A particle in a wavy disc with the harmonics 2 and 4

A hard wall follows (0.6ρ cos t, ρ sin t), with ρ = 1 + 0.1 cos 2t + 0.05 cos 4t. Bound the lowest eigenvalue λ of the continuum −∇² inside.

Bounds, including those on the sums u and v, are rounded outwards (lower ones down, upper ones up). Percentages come from the printed bounds.

The area is 0.60375π, so Faber–Krahn gives λ ≥ 9.578. In polar coordinates, these two sums solve −∇²ψ = k²ψ exactly, for k = 3.15 and 3.18:

u = J₀(3.15r) − 0.36 J₂(3.15r) cos 2θ + 0.53 J₄(3.15r) cos 4θ − 3.1 J₆(3.15r) cos 6θ
v = J₀(3.18r) − 0.34 J₂(3.18r) cos 2θ + 0.48 J₄(3.18r) cos 4θ − 2.7 J₆(3.18r) cos 6θ

Along the part of the wall that symmetry doesn't repeat, with each term rounded to four decimals and left out if that gives zero:

t | r, θ | u on the wall | v on the wall
0° | 0.690, 0.0° | 0.1251 − 0.1403 + 0.0242 − 0.0060 = 0.0030 | 0.1136 − 0.1339 + 0.0227 − 0.0055 = −0.0031
7.5° | 0.694, 12.4° | 0.1177 − 0.1283 + 0.0161 − 0.0017 = 0.0038 | 0.1061 − 0.1224 + 0.0150 − 0.0015 = −0.0028
15° | 0.706, 24.1° | 0.0979 − 0.0960 − 0.0029 + 0.0055 = 0.0045 | 0.0862 − 0.0916 − 0.0027 + 0.0051 = −0.0030
22.5° | 0.721, 34.6° | 0.0708 − 0.0522 − 0.0211 + 0.0068 = 0.0043 | 0.0591 − 0.0497 − 0.0198 + 0.0062 = −0.0042
30° | 0.739, 43.9° | 0.0403 − 0.0058 − 0.0306 + 0.0010 = 0.0049 | 0.0285 − 0.0055 − 0.0287 + 0.0009 = −0.0048
37.5° | 0.759, 52.0° | 0.0068 + 0.0373 − 0.0298 − 0.0068 = 0.0075 | −0.0051 + 0.0355 − 0.0278 − 0.0063 = −0.0037
45° | 0.783, 59.0° | −0.0322 + 0.0748 − 0.0209 − 0.0121 = 0.0096 | −0.0440 + 0.0712 − 0.0195 − 0.0111 = −0.0034
52.5° | 0.813, 65.3° | −0.0782 + 0.1063 − 0.0065 − 0.0127 = 0.0089 | −0.0898 + 0.1011 − 0.0061 − 0.0117 = −0.0065
60° | 0.848, 70.9° | −0.1293 + 0.1320 + 0.0114 − 0.0079 = 0.0062 | −0.1406 + 0.1253 + 0.0106 − 0.0072 = −0.0119
67.5° | 0.885, 76.0° | −0.1796 + 0.1517 + 0.0313 + 0.0026 = 0.0060 | −0.1904 + 0.1438 + 0.0292 + 0.0024 = −0.0150
75° | 0.918, 80.9° | −0.2213 + 0.1651 + 0.0503 + 0.0167 = 0.0108 | −0.2315 + 0.1563 + 0.0469 + 0.0153 = −0.0130
82.5° | 0.942, 85.5° | −0.2482 + 0.1726 + 0.0643 + 0.0296 = 0.0183 | −0.2580 + 0.1632 + 0.0599 + 0.0271 = −0.0078
90° | 0.950, 90.0° | −0.2575 + 0.1749 + 0.0695 + 0.0349 = 0.0218 | −0.2671 + 0.1654 + 0.0647 + 0.0319 = −0.0051

A fine grid with a bound on the second derivative proves u ≥ 0.0030 and v ≤ −0.0026 on the whole wall. As v(0) = 1, a nodal domain of v lies inside, so λ ≤ 3.18² = 10.1124. If u were negative somewhere inside, that nodal domain would have the level 3.15², and so by Faber–Krahn an area of at least 0.5828π. For r ≤ 0.2, |Jₘ(x)| ≤ (x/2)ᵐ/m! gives u ≥ J₀(0.63) − 0.019 > 0. The remaining area 0.56375π is too small. So u is positive, and by Barta λ ≥ 3.15² = 9.9225. Linear programs for the coefficients, which must leave a margin for the gaps in the grid, give:

highest order | lower | upper | gap/upper | time
0 | 6.4 | 12.2 | 48% | 0.2 s
2 | 9.2 | 10.6 | 13% | 0.3 s
4 | 9.84 | 10.21 | 3.6% | 0.4 s
8 | 9.993 | 10.058 | 0.65% | 0.4 s
14 | 10.0224 | 10.0286 | 0.062% | 0.6 s
22 | 10.0247 | 10.0263 | 0.016% | 1.0 s

The best lower bound, 10.0247, beats Faber–Krahn by 4.7%.